Two strictly correlated electrons in a super-Gaussian dot with a dome-shaped core

In the continuous plane, two electrons have a density ρ that is the sum of a part ∝ (1 − r²/4)^(3/2) for r < 2, holding 0.5, and a part ∝ exp(−r³/8), holding 1.5. Pairs at distance d repel with w = exp(−d/5)/d. V is the least mean repulsion of any plan, a joint distribution of the two positions with density ρ.

Bounds on the repulsion are rounded outwards (lower ones down, upper ones up). Gaps come from the printed numbers.

The distance is at most r₁ + r₂, with equality on opposite sides of the centre. Its mean is therefore at most ∫rρ ≈ 0.5·0.9817 + 1.5·1.477 ≈ 2.706, and as w is falling and convex, V ≥ w(∫rρ) ≥ 0.215. Convexity also makes it best to match small radii with large ones, since swapping partners brings two distances closer together whenever one pair has both larger radii. With N(r) the mean number within r, the optimal plan has N(r₁) = t and N(r₂) = 2 − t, for t uniform in (0, 1). The two radii meet at r = 1.30.

To bound its energy, cut t into K equal slices. Since w is convex, a pair's mean repulsion in a slice is at least w at its mean distance (Jensen), and at most the chord of w there, drawn across all distances that the positions' ranges allow (w at the least, if they are unbounded). For K = 5, with the chords from unrounded radii:
t | inner radius | outer radius | mean distance | repulsion ≥ | ≤
0 to 0.2 | 0 to 0.531 | 2.26 to ∞ | 0.352 + 2.62 | 0.185 | 0.282
0.2 to 0.4 | 0.531 to 0.764 | 1.90 to 2.26 | 0.653 + 2.07 | 0.213 | 0.218
0.4 to 0.6 | 0.764 to 0.954 | 1.66 to 1.90 | 0.861 + 1.78 | 0.223 | 0.227
0.6 to 0.8 | 0.954 to 1.13 | 1.47 to 1.66 | 1.042 + 1.565 | 0.227 | 0.230
0.8 to 1 | 1.13 to 1.30 | 1.30 to 1.47 | 1.212 + 1.382 | 0.229 | 0.232

Averaging over the slices, with the last upper bound standing for V in gap/V:
K | V ≥ | V ≤ | gap/V | time
1 | 0.215 | 0.596 | 176% | <0.01 s
2 | 0.215 | 0.318 | 48% | <0.01 s
5 | 0.2154 | 0.2378 | 10% | 0.01 s
20 | 0.21615 | 0.21858 | 1.1% | 0.04 s
100 | 0.216194 | 0.216434 | 0.11% | 0.2 s
500 | 0.2162007 | 0.2162288 | 0.013% | 0.9 s

The dual certificate is the Kantorovich potential u, with u′(r) = w′(r + f), where f is the partner's radius, and u(∞) = 0. Then u(r₁) + u(r₂) − w(d) is greatest on the plan, where it equals 0.523, so V = ∫ρu − 0.523. Uncertified values:
r | N(r) | f | w(r + f) | u(r) | u(f)
0.12 | 0.010 | 3.21 | 0.154 | 0.515 | 0.162
0.26 | 0.049 | 2.78 | 0.179 | 0.503 | 0.198
0.46 | 0.151 | 2.381 | 0.199 | 0.483 | 0.240
0.66 | 0.304 | 2.057 | 0.214 | 0.460 | 0.277
0.81 | 0.446 | 1.84 | 0.222 | 0.441 | 0.304
0.95 | 0.596 | 1.67 | 0.226 | 0.423 | 0.327
1.1 | 0.768 | 1.50 | 0.229 | 0.403 | 0.349
1.2 | 0.886 | 1.394 | 0.229 | 0.389 | 0.363
1.3 | 1.004 | 1.29 | 0.230 | 0.376 | 0.377
1.6 | 1.338 | 1.01 | 0.227 | 0.336 | 0.415
1.9 | 1.597 | 0.767 | 0.220 | 0.297 | 0.446
2.4 | 1.856 | 0.449 | 0.199 | 0.238 | 0.484